Raising a lower bound with T1 and T2 operators, a few at a time: 4 electrons in 4 orbitals of thionitrous acid with its S–N bond stretched to 2.90 Å

Thionitrous acid (HNOS, SMILES SN=O), with its S–N bond stretched from 1.68 to 2.90 Å. Bond lengths in Å: N–O 1.20. We keep 4 electrons in 4 localized RHF/cc-pVDZ orbitals, and freeze the other 28. Filled in the mean field: 1 = π(N–O), 2 = σ(S–N). Empty: 3 = σ*(S–N–O), 4 = π*(N–O).

Let a_p and b_p remove an up and a down electron from orbital p, and E_pq = a_p†a_q + b_p†b_q. Then H = Σ h_pq E_pq + ½ Σ (pq|rs) (E_pq E_rs − δ_qr E_ps) is defined by these rounded integrals, with h_pq = h_qp and (pq|rs) = (qp|rs) = (rs|pq). Any others are set to zero. That can drop small repulsion integrals, apart from their mean field, which we add to h. With that and the rounding, this H is only a model of the active space. Energies are in millihartree.
h11 = −1885, h22 = −1344, h33 = −1404, h44 = −1582, h14 = −47, h23 = 294
(11|11) = 609, (11|22) = 289, (11|33) = 392, (11|44) = 567, (22|22) = 383, (22|33) = 373, (22|44) = 337, (33|33) = 420, (33|44) = 435, (44|44) = 618
(12|12) = 5, (13|13) = 10, (14|14) = 180, (23|23) = 155, (24|24) = 10, (34|34) = 17
(11|14) = −74, (11|23) = −138, (22|14) = 64, (22|23) = −23, (33|14) = 44, (33|23) = −89, (44|14) = 35, (44|23) = −175
(12|13) = −6, (12|24) = 7, (12|34) = −7, (13|24) = −7, (13|34) = 5, (14|23) = −46, (24|34) = −12

E₀ is the lowest energy of this finite-basis H for N↑ = 2 up and N↓ = 2 down electrons. Write u_p = a_p†a_p and d_p = b_p†b_p for the occupations. ⟨H⟩ is linear in the moments, the expectation values of normal-ordered products, which make up the reduced density matrices (RDMs). As H is real, we can take the state to be real, so that a product and its adjoint have the same moment. We also average every state over exchanging up and down, so that ⟨d1⟩ = ⟨u1⟩ and so on. Minimizing ⟨H⟩ over all values of the moments that meet a chosen set of necessary conditions is a semidefinite program, and gives a lower bound (the variational 2-RDM method, or bootstrap).

The N-representability conditions that we impose are:
- Sum rules: ⟨(N↑ − 2)X⟩ = ⟨(N↓ − 2)X⟩ = 0, where X is 1, a_p†a_q or b_p†b_q.
- The square O†O has ⟨O†O⟩ ≥ 0 for every real combination O of the operators in a chosen basis, so that their moment matrix ⟨A†B⟩ is positive semidefinite. It has a block for each way of changing N↑ and N↓, up to exchanging them: a†a (with b†b and 1), a†b, aa, ba, a†a†, a†b†, a and a†. Complete blocks give the P (pair), Q (hole pair) and G (particle–hole) conditions.

For a cubic operator O, the three-body terms cancel in the anticommutator {O†, O} = O†O + OO†, which we take as its square. So ⟨{O†, O}⟩ ≥ 0 is one more condition on the same moments (Erdahl). Cubic operators in the basis get blocks of their own, with entries ⟨{A†, B}⟩. The blocks are a†aa (with b†ba) and b†aa, which if complete give the T2 condition, and aaa and baa, which give T1. As in the T2′ condition, block a†aa can also take linear operators L′ and L″, through ⟨(O + L′)†(O + L′) + (O + L″)(O + L″)†⟩ ≥ 0. We still write this as ⟨{O†, O}⟩, counting L′ and L″ among O's terms and marking them, as in a1′ and a1″.

This H is small enough to diagonalize, so we do that first. To make a trial state, we take the main kets of the exact lowest state, and optimize and round their amplitudes. This trial state, which we don't normalize, gives an upper bound. In its kets, pq creates the singlet pair a_p†b_q† + a_q†b_p†, and pp creates a_p†b_p†.
ψ = 200|11 22⟩ − 85|11 33⟩ − 44|22 44⟩ + 20|33 44⟩ − 14|11 23⟩ − 8|12 34⟩ + 8|14 22⟩ − 7|14 33⟩ + |23 44⟩
Its energy is U ≈ −4430.004, and its correlation energy, counted from its first ket, is 110. The orbitals hold 1.90, 1.68, 0.32 and 0.10 electrons. By the gap we mean U minus the lower bound, and by a gain or loss a rise or fall of the lower bound. We also use E₀ to judge our progress and decide when to stop.

We start with every linear and quadratic operator in the basis. The bound is then −4434.56.

At each step we look for single operators or small groups that would rule out the current minimizer, and shortlist them, mainly by cheap estimates that use ψ. We try each candidate by solving again, and keep the one that raises the bound most per operator. Those that we show or work through are picked afterwards: the winner, and a sample that favours large gains and violations. Choices are made before rounding, and ties or very near ties are broken arbitrarily. Gains, losses and computed bounds follow from the rounded gaps, so a very small gain or loss shows as zero. Moments, matrix entries, weights and other diagnostics are each rounded from unrounded values, so they can disagree in the last digits, or show as zero when small. Numbers are computed in floating point unless they are called proved. Proved bounds are rounded outwards, and the windows between them come from the printed numbers, as do percentages. By the minimizer we mean the optimal moments, taken near their analytic centre if they aren't unique.

The dual solution is a certificate: it writes ⟨H⟩ as the bound plus nonnegative terms, such as weighted squares. A term's slack is its value in ψ, so the slacks add up to the gap and show where the bound, or ψ, falls short. In a tight certificate, an operator's square can therefore have a large weight only if the operator nearly annihilates ψ. A certificate's split into squares isn't unique, so squares that we quote in different places can come from different splits. If a square averages to −v at the minimizer, forcing it up to zero should raise the bound by about kv²/2, where k is its stiffness. A new operator often gains more than that, since it allows other squares too. One extra solve gives the stiffness of every square: 1/k = gᵀ(∇²Φ)⁻¹g, where g is the gradient of that average with respect to the independent moments, and Φ = −μ Σ log det is the interior-point solver's barrier, summed over the blocks and scalar inequalities, at the central path's point with μ = gap/200.

Step 1. The gap is 4.56. We try 22 candidates, and show 8.
(a) The minimizer has ⟨u3d3⟩ = 0.162 (0.153 in ψ) and ⟨a3†b4†b3a4⟩ = −0.002 (0.003 in ψ; coefficient 34 in ⟨H⟩, counting every term with this moment). For A = b3†a3a2, B = b4†a4a2 and C = b4†a3a1,
⟨{A†, A}⟩ = ⟨u3⟩ + ⟨u2u3⟩ − ⟨u2d3⟩ − ⟨u3d3⟩ = −0.001
⟨{A†, B}⟩ = −⟨a3†b4†b3a4⟩ = 0.002, ⟨{B†, B}⟩ = ⟨u4⟩ + ⟨u2u4⟩ − ⟨u2d4⟩ − ⟨u4d4⟩ = 0.001
⟨{A†, C}⟩ = −⟨a1†b3†b4a2⟩ = −0.033, ⟨{B†, C}⟩ = ⟨a1†a3†a4a2⟩ = 0.035, ⟨{C†, C}⟩ = ⟨u4⟩ + ⟨u1u3⟩ − ⟨u1d4⟩ − ⟨u3d4⟩ = 0.18
So O = A − 0.9B + 0.3C has ⟨{O†, O}⟩ = −0.026, against 0.0031 in ψ.
Adding b3†a3a2, b4†a3a1 and b4†a4a2 would give the enlarged matrix the lowest eigenvalue −0.015, whose eigenvector's square has stiffness 22000, which suggests a gain of 2.5. They gain 1.36, and separately they gain 0.04, 0.00 and 0.00.
(b) The minimizer has ⟨u2⟩ = 0.830 (0.840 in ψ). For A = b2†a4a1,
⟨{A†, A}⟩ = ⟨u2⟩ + ⟨u1u4⟩ − ⟨u1d2⟩ − ⟨u2d4⟩ = −0.0032
So O = A has ⟨{O†, O}⟩ = −0.0032, against 0 in ψ.
Adding b2†a4a1 would give eigenvalue −0.0032 and stiffness 47000, so we expect 0.24. It gains 0.32.
Gains from other candidates: b1†a4a1 and b2†a3a1 → 0.39; b1†a4a3, b3†a3a2 and b4†a4a2 → 0.86; b3†a3a2 and b4†a3a1 → 0.78; b3a3a1, b4a3a2 and b3a4a2 → 0.74; b4a3a1, b3a4a1 and b4a4a2 → 1.36; b3a4a1 and b4a4a2 → 0.78.
We keep b3†a3a2, b4†a3a1 and b4†a4a2. To see why b3†a3a2 and b4†a3a1 go together, note that b3†a3a2|12 34⟩ = −b4†a3a1|11 33⟩. These kets have amplitudes −8 and −85 in ψ, so they cancel in b3†a3a2 + 0.094 b4†a3a1. Its square averages to 0.00033 in ψ, against 0.0025 for b3†a3a2 alone. The new certificate has b4†a3a1 in the square of b3†a3a2 − 0.51 b4†a4a2 + 0.22 b4†a3a1, with weight 115.

Step 2. The gap is 3.20. We try 23 candidates, and show 10.
Terms with most slack, taking at most one from each block: the square of a1†a4 + b1†b4 − 0.35 a2†a3 − 0.35 b2†b3 + … with weight 204 has 1.0; the square of b3a3 − 0.55 b3a2 − 0.55 b2a3 + 0.35 b2a2 + … with weight 93 has 0.31.
(a) The minimizer has ⟨a1†b2†b1a3⟩ = 0.002 (−0.002 in ψ; coefficient −24 in ⟨H⟩) and ⟨u1u3⟩ = 0.142 (0.149 in ψ). For A = b3†a3a2, B = b1†a3a1 and C = b4†a3a1,
⟨{A†, A}⟩ = ⟨u3⟩ + ⟨u2u3⟩ − ⟨u2d3⟩ − ⟨u3d3⟩ = 0.0026
⟨{A†, B}⟩ = −⟨a1†b2†b1a3⟩ = −0.0022, ⟨{B†, B}⟩ = ⟨u1⟩ + ⟨u1u3⟩ − ⟨u1d1⟩ − ⟨u1d3⟩ = 0.005
⟨{A†, C}⟩ = −⟨a1†b3†b4a2⟩ = −0.021, ⟨{B†, C}⟩ = ⟨a1†a4⟩ − ⟨d1a1†a4⟩ − ⟨d3a1†a4⟩ = −0.021, ⟨{C†, C}⟩ = ⟨u4⟩ + ⟨u1u3⟩ − ⟨u1d4⟩ − ⟨u3d4⟩ = 0.17
So O = A + 0.8B + 0.2C has ⟨{O†, O}⟩ = −0.0060, against 0.0034 in ψ.
Adding b1†a3a1 would give eigenvalue −0.0051 and stiffness 22000, so we expect 0.29. It gains 0.27.
(b) The minimizer has ⟨u2u4⟩ = 0.030 (0.041 in ψ) and ⟨a1†a3†a4a2⟩ = 0.031 (0.023 in ψ; coefficient 156 in ⟨H⟩). For A = b4†a4a2, B = b4†a3a1 and C = b1†a4a2,
⟨{A†, A}⟩ = ⟨u4⟩ + ⟨u2u4⟩ − ⟨u2d4⟩ − ⟨u4d4⟩ = 0.0059
⟨{A†, B}⟩ = ⟨a1†a3†a4a2⟩ = 0.0314, ⟨{B†, B}⟩ = ⟨u4⟩ + ⟨u1u3⟩ − ⟨u1d4⟩ − ⟨u3d4⟩ = 0.166
⟨{A†, C}⟩ = ⟨a1†a4⟩ − ⟨d2a1†a4⟩ − ⟨d4a1†a4⟩ = 0.021, ⟨{B†, C}⟩ = 0, ⟨{C†, C}⟩ = ⟨u1⟩ − ⟨u1d2⟩ − ⟨u1d4⟩ + ⟨u2u4⟩ = 0.17
So O = A − 0.2B − 0.1C has ⟨{O†, O}⟩ = −0.0025, against 0.0016 in ψ.
Adding b1†a4a2 would give eigenvalue −0.0026 and stiffness 31000, so we expect 0.10. It gains 0.10.
(c) The minimizer has ⟨u4⟩ = 0.057 (0.051 in ψ). For A = b4a4a1 and B = b3a3a1,
⟨{A†, A}⟩ = 1 − ⟨u1⟩ − 2⟨u4⟩ + ⟨u1u4⟩ + ⟨u1d4⟩ + ⟨u4d4⟩ = −0.0008
⟨{A†, B}⟩ = ⟨a3†b3†b4a4⟩ = 0.017, ⟨{B†, B}⟩ = 1 − ⟨u1⟩ − 2⟨u3⟩ + ⟨u1u3⟩ + ⟨u1d3⟩ + ⟨u3d3⟩ = 0.16
So O = A − 0.1B has ⟨{O†, O}⟩ = −0.0026, against 0.0018 in ψ.
Adding b3a3a1 and b4a4a1 would give eigenvalue −0.0025 and stiffness 42000, so we expect 0.13. They gain 0.13, and separately they gain 0.00 and 0.02.
Gains from other candidates: b1†a3a1, b1†a4a2 and b3†a4a1 → 0.55; b1†a3a1, b3†a4a1 and b4†a2a1 → 0.61; b3†a4a1 → 0.02; b4†a3a2 → 0.02; b4†a4a3 → 0.01; b2a2a1 and b4a4a1 → 0.12; b1a3a1, b1a4a2 and b4a4a2 → 0.19.
We keep b1†a3a1, which takes two electrons from π(N–O) and σ*(S–N–O) and puts one into π(N–O).

Step 3. The gap is 2.930. We try 22 candidates, and show 6.
Slack in each block or other part of the certificate, leaving out any that rounds to zero: a†a 1.94, a†b 0.23, aa 0.02, ba 0.38, a†a† 0.02, a†b† 0.11, b†aa 0.23.
The minimizer has ⟨u3d4⟩ = 0.027 (0.011 in ψ). For A = b4†a3a2,
⟨{A†, A}⟩ = ⟨u4⟩ + ⟨u2u3⟩ − ⟨u2d4⟩ − ⟨u3d4⟩ = −0.00062
So O = A has ⟨{O†, O}⟩ = −0.00062, against 0 in ψ.
Adding b4†a3a2 would give eigenvalue −0.00062 and stiffness 60000, so we expect 0.012. It gains 0.015.
Other candidates:
add | lowest eigenvector of the enlarged matrix | eigenvalue −v | eigenvector's square in ψ | k | kv²/2 | gain
b1†a2a1, b1†a4a2 | 0.8 b1†a2a1 + 0.6 b1†a3a1 − 0.2 b1†a4a2 + 0.05 b4†a3a1 + … | −0.0059 | 0.0012 | 5000 | 0.087 | 0.554
b2†a4a1 | 0.7 b2†a4a1 − 0.5 b4†a4a2 + 0.5 b1†a3a1 + 0.2 b4†a3a1 + … | −0.0037 | 0.00085 | 22000 | 0.15 | 0.116
b3†a4a1, b4†a2a1, b4†a4a3 | 0.6 b3†a4a1 + 0.5 b4†a4a3 + 0.4 b1†a3a1 + 0.2 b4†a3a1 + … | −0.0083 | 0.0030 | 7700 | 0.27 | 0.478
b3a3a1, b4a4a1 | b4a4a1 − 0.1 b3a3a1 | −0.0026 | 0.0022 | 46000 | 0.16 | 0.168
b4a4a1 | b4a4a1 | −0.00062 | 0 | 60000 | 0.012 | 0.015
We keep b1†a2a1 and b1†a4a2.

Step 4. The gap is 2.376. We try 23 candidates, and show 9.
Terms with most slack: the square of a2†a3 + b2†b3 + 0.77 u2 − 1.34 + … with weight 101 has 0.8; the square of b1†a3a1 + 0.57 b1†a2a1 + 0.42 b3†a3a2 − 0.24 b1†a4a2 + … with weight 142 has 0.26.
(a) The minimizer has ⟨u2⟩ = 0.831 (0.840 in ψ) and ⟨a1†b2†b1a2⟩ = −0.003 (0.003 in ψ; coefficient 10 in ⟨H⟩). For A = b2†a3a2, B = b1†a3a1 and C = b1†a4a2,
⟨{A†, A}⟩ = ⟨u2⟩ + ⟨u2u3⟩ − ⟨u2d2⟩ − ⟨u2d3⟩ = 0.001
⟨{A†, B}⟩ = −⟨a1†b2†b1a2⟩ = 0.003, ⟨{B†, B}⟩ = ⟨u1⟩ + ⟨u1u3⟩ − ⟨u1d1⟩ − ⟨u1d3⟩ = 0.006
⟨{A†, C}⟩ = −⟨a1†b3†b4a2⟩ = −0.027, ⟨{B†, C}⟩ = ⟨a1†a3†a4a2⟩ = 0.028, ⟨{C†, C}⟩ = ⟨u1⟩ − ⟨u1d2⟩ − ⟨u1d4⟩ + ⟨u2u4⟩ = 0.18
So O = A − 0.7B + 0.2C has ⟨{O†, O}⟩ = −0.012, against 0.0013 in ψ.
Adding b2†a3a2 would give eigenvalue −0.0085 and stiffness 6200, so we expect 0.22. It gains 0.304.
(b) The minimizer has ⟨u3⟩ = 0.168 (0.160 in ψ) and ⟨a3†b3†b4a4⟩ = 0.018 (0.000 in ψ; coefficient 34 in ⟨H⟩). For A = b3a3a2, B = b4a2a1 and C = b4a4a2,
⟨{A†, A}⟩ = 1 − ⟨u2⟩ − 2⟨u3⟩ + ⟨u2u3⟩ + ⟨u2d3⟩ + ⟨u3d3⟩ = −0.001
⟨{A†, B}⟩ = −⟨a1†b4†b3a3⟩ = −0.0027, ⟨{B†, B}⟩ = 1 − ⟨u1⟩ − ⟨u2⟩ − ⟨u4⟩ + ⟨u1u2⟩ + ⟨u1d4⟩ + ⟨u2d4⟩ = 0.002
⟨{A†, C}⟩ = ⟨a3†b3†b4a4⟩ = 0.018, ⟨{B†, C}⟩ = ⟨a1†a4⟩ − ⟨u2a1†a4⟩ − ⟨d4a1†a4⟩ = 0.022, ⟨{C†, C}⟩ = 1 − ⟨u2⟩ − 2⟨u4⟩ + ⟨u2u4⟩ + ⟨u2d4⟩ + ⟨u4d4⟩ = 0.18
So O = A + 0.8B − 0.2C has ⟨{O†, O}⟩ = −0.011, against 0.0028 in ψ.
Adding b4a2a1, b3a3a2 and b4a4a2 would give eigenvalue −0.0066 and stiffness 13000, so we expect 0.28. They gain 0.226, and separately they gain 0.000, 0.020 and 0.000.
(c) The minimizer has ⟨u3⟩ = 0.168 (0.160 in ψ). For A = b3a3a2,
⟨{A†, A}⟩ = 1 − ⟨u2⟩ − 2⟨u3⟩ + ⟨u2u3⟩ + ⟨u2d3⟩ + ⟨u3d3⟩ = −0.0008
So O = A has ⟨{O†, O}⟩ = −0.00080, against 0 in ψ.
Adding b3a3a2 would give eigenvalue −0.00078 and stiffness 50000, so we expect 0.015. It gains 0.020.
Gains from other candidates: b2†a4a1 → 0.176; b3†a4a1 → 0.240; b4†a2a1 → 0.203; b1a3a1 and b2a4a1 → 0.077; b4a3a1 and b3a3a2 → 0.030; b1a3a2 and b2a4a2 → 0.096.
We keep b2†a3a2, which takes two electrons from σ(S–N) and σ*(S–N–O) and puts one into σ(S–N). Note that (b2†a3a2)†|12 34⟩ = −(b1†a4a2)†|11 33⟩. These kets have amplitudes −8 and −85 in ψ, so they cancel in the adjoint of b2†a3a2 + 0.094 b1†a4a2. Its square averages to 0.00033 in ψ, against 0.0025 for b2†a3a2 alone. The new certificate has b2†a3a2 in the square of b3†a3a2 − 0.63 b2†a3a2 + 0.5 b1†a3a1 − 0.14 b1†a4a2 + …, with weight 118, and its cross terms with b2†a3a2 supply −20 of the coefficient −28 of ⟨a1†b3†b4a2⟩ in ⟨H⟩.

Step 5. The gap is 2.072. We try 23 candidates.
As a check, we then solve for each operator not yet in block b†aa, with these gains: b1†a4a1 → 0.000; b1†a3a2 → 0.000; b1†a4a3 → 0.226; b2†a2a1 → 0.000; b2†a3a1 → 0.000; b2†a4a1 → 0.144; b2†a4a2 → 0.000; b2†a4a3 → 0.000; b3†a2a1 → 0.000; b3†a3a1 → 0.000; b3†a4a1 → 0.119; b3†a4a2 → 0.000; b3†a4a3 → 0.000; b4†a2a1 → 0.302; b4†a4a1 → 0.000; b4†a3a2 → 0.002; b4†a4a3 → 0.013.
And for each not yet in block baa: b1a2a1 → 0.000; b2a2a1 → 0.000; b3a2a1 → 0.000; b4a2a1 → 0.000; b1a3a1 → 0.000; b2a3a1 → 0.000; b3a3a1 → 0.000; b4a3a1 → 0.000; b1a4a1 → 0.000; b2a4a1 → 0.000; b3a4a1 → 0.000; b4a4a1 → 0.002; b1a3a2 → 0.000; b2a3a2 → 0.000; b3a3a2 → 0.000; b4a3a2 → 0.000; b1a4a2 → 0.000; b2a4a2 → 0.000; b3a4a2 → 0.000; b4a4a2 → 0.000; b1a4a3 → 0.000; b2a4a3 → 0.000; b3a4a3 → 0.000; b4a4a3 → 0.000.
The best of these is also the best of our candidates. We keep b4†a2a1, which takes two electrons from π(N–O) and σ(S–N) and puts one into π*(N–O).

Step 6. The gap is 1.770. We try 22 candidates, and show 8.
Terms with most slack: the square of a2†a3 + b2†b3 − 0.53 a1†a4 − 0.53 b1†b4 + … with weight 100 has 0.67; the square of b1†a2a1 − 0.59 b1†a3a1 + 0.53 b4†a4a2 − 0.32 b3†a3a2 + … with weight 195 has 0.30.
(a) The minimizer has ⟨u1d2⟩ = 0.809 (0.801 in ψ) and ⟨u2⟩ = 0.833 (0.840 in ψ). For A = b2†a4a1, B = b1†a2a1 and C = b1†a4a2,
⟨{A†, A}⟩ = ⟨u2⟩ + ⟨u1u4⟩ − ⟨u1d2⟩ − ⟨u2d4⟩ = 0
⟨{A†, B}⟩ = −⟨a1†b4†b2a2⟩ = 0.0014, ⟨{B†, B}⟩ = ⟨u1⟩ + ⟨u1u2⟩ − ⟨u1d1⟩ − ⟨u1d2⟩ = 0.0023
⟨{A†, C}⟩ = −⟨a1†b1†b2a2⟩ = −0.007, ⟨{B†, C}⟩ = ⟨d1a1†a4⟩ − ⟨u2a1†a4⟩ = 0.019, ⟨{C†, C}⟩ = ⟨u1⟩ − ⟨u1d2⟩ − ⟨u1d4⟩ + ⟨u2u4⟩ = 0.16
So O = A − 0.9B + 0.1C has ⟨{O†, O}⟩ = −0.0039, against 0.00029 in ψ.
Adding b2†a4a1 would give eigenvalue −0.0035 and stiffness 18000, so we expect 0.11. It gains 0.104.
(b) The minimizer has ⟨a1†a4⟩ = 0.027 (0.032 in ψ; coefficient −188 in ⟨H⟩) and ⟨u4⟩ = 0.0526 (0.0511 in ψ). For A = b4a4a1 and B = b1a4a1,
⟨{A†, A}⟩ = 1 − ⟨u1⟩ − 2⟨u4⟩ + ⟨u1u4⟩ + ⟨u1d4⟩ + ⟨u4d4⟩ = −0.00008
⟨{A†, B}⟩ = −⟨a1†a4⟩ + ⟨d1a1†a4⟩ + ⟨d4a1†a4⟩ = 0.00053, ⟨{B†, B}⟩ = 1 − 2⟨u1⟩ − ⟨u4⟩ + ⟨u1u4⟩ + ⟨u1d1⟩ + ⟨u1d4⟩ = 0.0004
So O = A − 0.7B has ⟨{O†, O}⟩ = −0.00063, against 0 in ψ.
Adding b1a4a1 and b4a4a1 would give eigenvalue −0.00043 and stiffness 480000, so we expect 0.044. They gain 0.069, and separately they gain 0.000 and 0.001.
Gains from other candidates: b2†a4a3, b3†a4a2 and b3†a4a3 → 0.143; b3†a4a1 → 0.070; b2a2a1 and b3a2a1 → 0.028; b2a2a1, b3a2a1 and b3a3a1 → 0.143; b4a2a1, b2a3a2 and b4a4a2 → 0.044; b4a2a1, b3a3a2 and b4a4a2 → 0.053.
We keep b2†a4a1, which takes two electrons from π(N–O) and π*(N–O) and puts one into σ(S–N). Since b2†a4a1 takes an electron from the nearly empty π*(N–O), and its adjoint puts an electron into the nearly full π(N–O), both nearly annihilate ψ, and its square averages to about 0 there. The new certificate has b2†a4a1 in the square of b2†a4a1 − 0.29 b4†a4a2 + 0.24 b3†a3a2 + 0.08 b4†a3a1 + …, with weight 93, and its cross terms with b2†a4a1 supply −14 of the coefficient −48 of ⟨a2†b3†b4a4⟩ in ⟨H⟩.

Step 7. The gap is 1.666. We try 22 candidates, and show 8.
(a) The minimizer has ⟨a1†a4⟩ = 0.028 (0.032 in ψ; coefficient −188 in ⟨H⟩) and ⟨d4a1†a4⟩ = −0.0078 (−0.0096 in ψ; coefficient 140 in ⟨H⟩). For A = b1a4a1 and B = b4a4a1,
⟨{A†, A}⟩ = 1 − 2⟨u1⟩ − ⟨u4⟩ + ⟨u1u4⟩ + ⟨u1d1⟩ + ⟨u1d4⟩ = 0.00016
⟨{A†, B}⟩ = −⟨a1†a4⟩ + ⟨d1a1†a4⟩ + ⟨d4a1†a4⟩ = 0.00051, ⟨{B†, B}⟩ = 1 − ⟨u1⟩ − 2⟨u4⟩ + ⟨u1u4⟩ + ⟨u1d4⟩ + ⟨u4d4⟩ = 0.00019
So O = A − B has ⟨{O†, O}⟩ = −0.00067, against 0 in ψ.
Adding b1a4a1 and b4a4a1 would give eigenvalue −0.00034 and stiffness 1500000, so we expect 0.087. They gain 0.059, though neither helps alone.
(b) The minimizer has ⟨u3d4⟩ = 0.029 (0.011 in ψ). For A = b3†a4a1, B = b1†a2a1 and C = b1†a3a1,
⟨{A†, A}⟩ = ⟨u3⟩ + ⟨u1u4⟩ − ⟨u1d3⟩ − ⟨u3d4⟩ = 0.00015
⟨{A†, B}⟩ = −⟨a1†b4†b2a3⟩ = −0.00051, ⟨{B†, B}⟩ = ⟨u1⟩ + ⟨u1u2⟩ − ⟨u1d1⟩ − ⟨u1d2⟩ = 0.0023
⟨{A†, C}⟩ = −⟨a1†b4†b3a3⟩ = 0.0010, ⟨{B†, C}⟩ = ⟨u1a2†a3⟩ − ⟨d1a2†a3⟩ = 0.0023, ⟨{C†, C}⟩ = ⟨u1⟩ + ⟨u1u3⟩ − ⟨u1d1⟩ − ⟨u1d3⟩ = 0.0052
So O = A + 0.5B − 0.4C has ⟨{O†, O}⟩ = −0.00067, against 0.00037 in ψ.
Adding b3†a4a1 would give eigenvalue −0.00065 and stiffness 79000, so we expect 0.017. It gains 0.081.
Gains from other candidates: b2†a4a3, b3†a4a2 and b3†a4a3 → 0.147; b2a2a1, b3a2a1 and b3a3a1 → 0.147; b2a2a1, b2a3a1 and b3a3a1 → 0.022; b4a2a1 and b3a3a2 → 0.005; b2a3a2 and b3a3a2 → 0.012; b2a4a3 and b3a4a3 → 0.028.
We keep b3†a4a1, which takes two electrons from π(N–O) and π*(N–O) and puts one into σ*(S–N–O). Since b3†a4a1 takes an electron from the nearly empty π*(N–O), and its adjoint puts an electron into the nearly full π(N–O), both nearly annihilate ψ, and its square averages to about 0 there. The new certificate has b3†a4a1 in the square of b2†a4a1 + 0.8 b3†a4a1 + 0.39 b3†a3a2 − 0.31 b2†a3a2 + …, with weight 181, and its cross terms with b3†a4a1 supply −289 of the coefficient −552 of ⟨d1a2†a3⟩ in ⟨H⟩.

Step 8. The gap is 1.585. We try 18 candidates, and show 4.
Slack by part: a†a 0.68, a†b 0.19, ba 0.07, a†b† 0.23, b†aa 0.42.
Gains from some candidates: d1a2, b2†b3a3, d3a2 and a2′ → 0.002; b2†a4a2, b2†a4a3, b3†a4a2 and b3†a4a3 → 0.227; b2a2a1, b3a2a1, b2a3a1 and b3a3a1 → 0.227; b1a4a1 and b4a4a1 → 0.016.
A larger group can help where its members can't. So when progress is slow, we may also add many of a block's operators at once, and repeatedly drop those that the certificate needs least. Of the groups along the way that are small enough for one step (never over 14) and keep over 15% of the gain that the pruning starts with, we take the one that gains most per operator. Blocks that are hardly violated or lack fewer than four operators are left out. A dash means that the operators added gain too little to be worth pruning, or that pruning left no such group. In block a†aa the pruning starts from only 64 of the missing operators.
block | lowest eigenvalue if complete | missing operators | gain from all | group left by pruning | its gain | per operator
a†aa | −0.019 | 96 | 1.362 | b1†b2a2, b4†b2a2, b4†b3a2, b4†b2a3, b4†b3a3 | 0.389 | 0.078
b†aa | −0.0089 | 14 | 0.565 | b2†a3a1, b2†a4a2, b2†a4a3, b3†a4a2, b3†a4a3 | 0.460 | 0.092
baa | −0.0089 | 24 | 0.565 | b2a2a1, b3a2a1, b2a3a1, b3a3a1, b2a4a2 | 0.460 | 0.092
We keep b2a2a1, b3a2a1, b2a3a1, b3a3a1 and b2a4a2.

Step 9. The gap is 1.125. We try 14 candidates, and show 9.
Terms with most slack: the square of a2†b2† + 0.39 a3†b3† + 0.26 a2†b3† + 0.26 a3†b2† + … with weight 217 has 0.34; the square of a1†a4 + b1†b4 − 0.49 a2†a3 − 0.84 + … with weight 106 has 0.17; the square of b1†a3a1 − 0.79 b1†a2a1 − 0.36 b4†a4a2 − 0.32 b2†a3a2 + … with weight 128 has 0.17.
add | eigenvector | −v | in ψ | k | kv²/2 | gain
b1†a4a3 | 0.7 b4†a4a2 − 0.6 b3†a3a2 + 0.2 b1†a2a1 + 0.04 b1†a4a3 + … | −0.0010 | 0.00032 | 150000 | 0.075 | 0.078
b4†a4a3 | 0.7 b4†a4a3 + 0.7 b2†a3a2 + 0.2 b1†a3a1 + 0.1 b4†a3a1 + … | −0.0011 | 0.00044 | 31000 | 0.019 | 0.055
b4a2a1, b4a3a1, b2a4a1 | 0.6 b4a2a1 + 0.6 b2a4a1 − 0.5 b4a3a1 | −0.00044 | 0.000044 | 64000 | 0.006 | 0.008
b4a4a1 | 0.7 b4a4a1 − 0.6 b3a2a1 − 0.4 b2a3a1 − 0.1 b2a2a1 + … | −0.00012 | 0.00025 | 79000 | 0.001 | 0.001
b4a3a2, b3a4a2, b2a4a3 | 0.7 b4a3a2 − 0.6 b2a4a3 + 0.4 b3a4a2 + 0.2 b2a3a1 + … | −0.0012 | 0.00014 | 31000 | 0.022 | 0.038
b4a3a2, b2a4a3 | 0.7 b4a3a2 + 0.5 b2a3a1 − 0.4 b2a4a3 + 0.2 b3a2a1 + … | −0.00080 | 0.00030 | 47000 | 0.015 | 0.014
b4a3a2, b2a4a3, b3a4a3 | 0.7 b2a4a3 − 0.7 b4a3a2 − 0.2 b3a2a1 − 0.1 b2a3a1 + … | −0.0010 | 0.00018 | 34000 | 0.017 | 0.029
b3a4a2 | 0.8 b3a2a1 + 0.5 b2a3a1 − 0.3 b3a4a2 + 0.2 b2a2a1 + … | −0.00020 | 0.00030 | 130000 | 0.003 | 0.003
b3a4a3 | 0.7 b2a3a1 + 0.7 b3a2a1 + 0.2 b2a2a1 − 0.02 b3a4a3 + … | −0.000038 | 0.00046 | 3600000 | 0.003 | 0.006
We keep b1†a4a3, which takes two electrons from σ*(S–N–O) and π*(N–O) and puts one into π(N–O).

With 16 operators added, the bound is −4431.051 and the gap is 1.047. We stop here, after trying two more steps and undoing them, because they gain little per operator. The first one's best candidate, b3a4a3, would gain only 0.008. Adding many operators at once and pruning them gives no better small group.

To judge what completing one block would gain, we can add up kv²/2 over the negative eigenvectors that it would have at the last minimizer:
block | lowest eigenvalue | Σ kv²/2 | gain
a†aa | −0.0054 | 0.71 | 0.826
b†aa | −0.0010 | 0.025 | 0.027
aaa | 0 | 0 | 0.000
baa | −0.0010 | 0.025 | 0.027
Completing every cubic block would leave a gap of 0.220.

Call an orbital full if it holds over 1.5 electrons in ψ, empty if under 0.5, and otherwise half-full. This is what the bound loses when a whole class of operators is taken out of the basis, leaving aside the constant and any linear operators:
takes electrons from | puts them into | operators | loss
full, full | full | 1 | 0.250
empty, full | full | 4 | 1.086
empty, empty | full | 1 | 0.078
empty, full | empty | 4 | 1.171
full, full | empty | 1 | 0.125
full, full, full | – | 1 | 0.491
empty, full, full | – | 3 | 0.481
empty, empty, full | – | 1 | 0.384

A cheaper search takes the candidate with the highest score per operator at each step, without trying the others. Let −v be the lowest eigenvalue that the candidate's block would have at the minimizer, and s the average in ψ of that eigenvector's square. From the same start, each score picks up to 15 operators, and stops sooner if it finds no candidate that fits. These are its picks, and the gap after each:
By the violation v: b3†a3a2, b4†a3a1 and b4†a4a2 → 3.20; b1†a3a1 → 2.930; b3†a4a1 → 2.786; b2†a4a1 → 2.574; b2†a3a2 → 2.475; b2†a4a3 and b3†a4a2 → 2.465; b3†a4a3 → 2.290; b1†a2a1 → 2.135; b1†a4a2 → 1.787; b4†a2a1 → 1.464; b2†a3a1 and b2†a4a2 → 1.125.
By the relative violation v/(v + s): b2†a4a1 → 4.24; b3†a4a1 → 4.12; b1†a2a1 → 4.09; b1†a3a1 → 4.00; b1†a3a2 → 4.00; b4†a3a2 → 4.00; b4†a4a3 → 3.96; b3†a3a2 → 3.79; b4†a3a1 → 3.15; b4†a4a2 → 2.228; b2†a3a2 → 2.079; b4†a4a1 → 2.052; b1†a4a2 → 1.828; b1†a4a3 → 1.567; b4†a2a1 → 1.506.
By their product v²/(v + s): b3†a3a2, b4†a3a1 and b4†a4a2 → 3.20; b1†a3a1 → 2.930; b2†a4a1 → 2.814; b4†a4a3 → 2.657; b1†a4a2 and b2†a3a2 → 2.148; b1†a2a1 → 1.888; b4†a2a1 → 1.620; b2†a4a2, b2†a4a3, b3†a4a2 and b3†a4a3 → 1.315; b2†a3a1 → 1.102.
By the estimate kv²/2, capped at gap × v/(v + s): b3†a3a2, b4†a3a1 and b4†a4a2 → 3.20; b1†a3a1 → 2.930; b2†a4a1 → 2.814; b3†a4a1 → 2.574; b1a3a1 and b1a4a3 → 2.261; b4†a2a1 → 2.168; b1a2a1 → 2.089; b2†a3a2 → 2.006; b4a3a1 and b4a4a2 → 1.763; b1†a4a2 → 1.561; b1†a2a1 → 1.544.
The search above, which also added many operators at once and pruned them, left 1.125 after 15 operators.

The sum-of-squares certificate for the conditions that we chose, rounded to rational numbers and verified in exact arithmetic, proves E₀ ≥ −4431.052. These are some of its main squares:
weight | operator | slack
507 | a1†b1† + 0.21 a4†b4† − 0.09 a1†b4† − 0.09 a4†b1† + … | 0.05
176 | a2†b2† + 0.39 a3†b3† + 0.28 a2†b3† + 0.28 a3†b2† + … | 0.29
87 | b1†b4 + 0.93 a1†a4 − 0.61 b2†b3 − 1.03 + … | 0.12
259 | b1†a3a1 − 0.38 b4†a4a2 + 0.14 b4†a3a1 − 0.08 b3†a3a2 + … | 0.08
204 | b1†a2a1 + 0.38 b4†a4a2 − 0.21 b2†a3a2 − 0.18 b1†a4a2 + … | 0.09
200 | b3a2a1 + 0.43 b2a3a1 + 0.17 b2a2a1 + 0.13 b3a3a1 + … | 0.10
Note that b3a2a1|11 23⟩ = b2a2a1|11 22⟩. These kets have amplitudes −14 and 200 in ψ, so they cancel in b3a2a1 + 0.07 b2a2a1. Its square averages to 0.000014 in ψ, against 0.0039 for b3a2a1 alone.

With the trial state, we have proved −4431.052 ≤ E₀ ≤ −4430.003, a window of 1.049, or 1.0% of ψ's correlation energy. Our earlier diagonalization gave E₀ ≈ −4430.108, so the lower bound is off by 0.944 and the upper by 0.105.